Completing the square for a well with exponential walls

(a) A particle on the line has H = −d²/dx² + V with V = (1/4)e^(−4x) + (1/4)e^(2x) (ħ²/2m = 1). E₀ is its lowest energy. Bound E₀ from below by factorizing H, and from above by a trial state.
(b) As in (a), with V = e^(−4x) + (1/4)e^(2x).

Bounds are rounded outwards (lower ones down, upper ones up). Gaps, and the percentages by which bounds miss, come from the rounded numbers as printed.

(a) Put y = e^(−x) > 0, so that y′ = −y and V = y⁴/4 + 1/(4y²).

For real W(x), integrating ‖ψ′ + Wψ‖² by parts gives H = A†A + U, with A = d/dx + W and U = V + W′ − W². As A†A ≥ 0, E₀ ≥ inf U, and a number lies under U if the difference can be written with no negative term.

With W = ay², U = (1/4 − a²)y⁴ − 2ay² + 1/(4y²), and inf U is largest near a = −0.500. For W = −y²/2,
  W′ = y² and W² = y⁴/4
  U = y² + 1/(4y²)
  y²(U − 1) = y⁴ − y² + 1/4 = (y² − 1/2)² ≥ 0
so E₀ ≥ 1.

With W = by + a, U = y⁴/4 − b²y² − (2ab + b)y − a² + 1/(4y²), and inf U is largest near a = 1.32 and b = −1.88. For W = 11/8 − 15y/8,
  W′ = 15y/8 and W² = 225y²/64 − 165y/32 + 121/64
  U = y⁴/4 − 225y²/64 + 225y/32 − 121/64 + 1/(4y²)
  y²(U − 7/4) = y⁶/4 − 225y⁴/64 + 225y³/32 − 233y²/64 + 1/4 = (y − 1/2)²[(y − 11/6)²(y²/4 + 7y/6 + 5/64) + y²/32 + 5y/864 + 7/144] + (25/48)(y − 23/40)² ≥ 0
so E₀ ≥ 7/4 = 1.75.

With W = ky² + by + a/y, U = (1/4 − k²)y⁴ − 2bky³ − (b² + 2k)y² − (2ak + b)y − 2ab + a/y + (1/4 − a²)/y², and inf U is largest near a = 0.500, b = −0.659 and k = −0.369. For W = −7y²/20 − 27y/40 + 1/(2y),
  W′ = 7y²/10 + 27y/40 + 1/(2y) and W² = 49y⁴/400 + 189y³/400 + 729y²/1600 − 7y/20 − 27/40 + 1/(4y²)
  U = 51y⁴/400 − 189y³/400 + 391y²/1600 + 41y/40 + 27/40 + 1/(2y)
  y(U − 4487/2160) = 51y⁵/400 − 189y⁴/400 + 391y³/1600 + 41y²/40 − 3029y/2160 + 1/2 = (y − 5/6)²[(51/400)y(y − 2)² + (1/4)(y − 5/3)² + 4y/125 + 23/900] + 83y³/6000 ≥ 0
so E₀ ≥ 4487/2160 > 2.077.

With W = sy² + ky + b + a/y, U = (1/4 − s²)y⁴ − 2ksy³ − (2bs + k² + 2s)y² − (2as + 2bk + k)y − 2ak − b² + (a − 2ab)/y + (1/4 − a²)/y², and inf U is largest near a = 0.500, b = 0.223, k = −0.982 and s = −0.228. For W = −11y²/50 − y + 6/25 + 1/(2y),
  W′ = 11y²/25 + y + 1/(2y) and W² = 121y⁴/2500 + 11y³/25 + 559y²/625 − 7y/10 − 589/625 + 6/(25y) + 1/(4y²)
  U = 126y⁴/625 − 11y³/25 − 284y²/625 + 17y/10 + 589/625 + 13/(50y)
  y(U − 431/200) = 126y⁵/625 − 11y⁴/25 − 284y³/625 + 17y²/10 − 6063y/5000 + 13/50 = (y − 1/2)²[(y − 3/2)²(126y/625 + 31/1250) + (427/1250)(y − 23/14)²] + (169/4375)(y − 33/52)² ≥ 0
so E₀ ≥ 431/200 = 2.155.

Upper bound. The mean energy of any trial state is at least E₀. Take ψ = φ = y^(5/2) e^(−3y), so that ψ′/φ = 3y − 5/2. Averaging over the normalized φ², ⟨yⁿ⁺¹⟩/⟨yⁿ⟩ = (n + 5)/6, so ⟨1/y²⟩ = 3, ⟨y⟩ = 5/6, ⟨y²⟩ = 5/6 and ⟨y⁴⟩ = 35/27. Then
  kinetic = ⟨9y² − 15y + 25/4⟩ = 15/2 − 25/2 + 25/4 = 5/4
  potential = ⟨y⁴/4 + 1/(4y²)⟩ = 35/108 + 3/4 = 29/27
and E₀ ≤ 5/4 + 29/27 = 251/108 < 2.325.

So 2.155 ≤ E₀ ≤ 2.325, a gap of 9.8% of the zero-point energy (1.74). Numerically (uncertified) E₀ ≈ 2.2131. On the same scale the lower bounds 1.000, 1.750, 2.077 and 2.155 miss it by 70%, 27%, 7.8% and 3.3%, and the upper by 6.4%. In the numerical state, and for the last W, ⟨A†A⟩ makes up 4% of E₀ − 431/200 and ⟨U − 431/200⟩ the other 96%.

(b) Put y = e^(−x) > 0, so that y′ = −y and V = y⁴ + 1/(4y²).

With W = ay², U = (1 − a²)y⁴ − 2ay² + 1/(4y²), and inf U is largest near a = −1.00. For W = −y²,
  W′ = 2y² and W² = y⁴
  U = 2y² + 1/(4y²)
  y²(U − 7/5) = 2y⁴ − 7y²/5 + 1/4 = 2(y² − 7/20)² + 1/200 ≥ 0
so E₀ ≥ 7/5 = 1.4.

With W = by + a, U = y⁴ − b²y² − (2ab + b)y − a² + 1/(4y²), and inf U is largest near a = 1.67 and b = −2.88. For W = 3/2 − 27y/10,
  W′ = 27y/10 and W² = 729y²/100 − 81y/10 + 9/4
  U = y⁴ − 729y²/100 + 54y/5 − 9/4 + 1/(4y²)
  y²(U − 191/80) = y⁶ − 729y⁴/100 + 54y³/5 − 371y²/80 + 1/4 = (y − 1/2)²[(y − 5/4)²(y² + 7y/2 + 51/80) + y/8 + 1/256] + y⁴/100 ≥ 0
so E₀ ≥ 191/80 > 2.387.

With W = ky² + by + a/y, U = (1 − k²)y⁴ − 2bky³ − (b² + 2k)y² − (2ak + b)y − 2ab + a/y + (1/4 − a²)/y², and inf U is largest near a = 0.500, b = −0.918 and k = −0.755. For W = −3y²/4 − 9y/10 + 1/(2y),
  W′ = 3y²/2 + 9y/10 + 1/(2y) and W² = 9y⁴/16 + 27y³/20 + 81y²/100 − 3y/4 − 9/10 + 1/(4y²)
  U = 7y⁴/16 − 27y³/20 + 69y²/100 + 33y/20 + 9/10 + 1/(2y)
  y(U − 41/15) = 7y⁵/16 − 27y⁴/20 + 69y³/100 + 33y²/20 − 11y/6 + 1/2 = (y − 3/5)²[(y − 3/2)²(7y/16 + 39/80) + 131y/8640 + 841/2880] + 59y³/10800 + 23y²/9000 ≥ 0
so E₀ ≥ 41/15 > 2.733.

Upper bound. Take ψ = φ = y^(5/2) e^(−7y/2), so that ψ′/φ = 7y/2 − 5/2. Averaging over the normalized φ², ⟨yⁿ⁺¹⟩/⟨yⁿ⟩ = (n + 5)/7, so ⟨1/y²⟩ = 49/12, ⟨y⟩ = 5/7, ⟨y²⟩ = 30/49 and ⟨y⁴⟩ = 240/343. Then
  kinetic = ⟨49y²/4 − 35y/2 + 25/4⟩ = 15/2 − 25/2 + 25/4 = 5/4
  potential = ⟨y⁴ + 1/(4y²)⟩ = 240/343 + 49/48 = 28327/16464
and E₀ ≤ 5/4 + 28327/16464 = 48907/16464 < 2.971.

So 2.733 ≤ E₀ ≤ 2.971, a gap of 11% of the zero-point energy (2.11). Numerically (uncertified) E₀ ≈ 2.8589. On the same scale the lower bounds 1.400, 2.387 and 2.733 miss it by 69%, 22% and 6.0%, and the upper by 5.3%. In the numerical state, and for the last W, ⟨A†A⟩ makes up 5% of E₀ − 41/15 and ⟨U − 41/15⟩ the other 95%.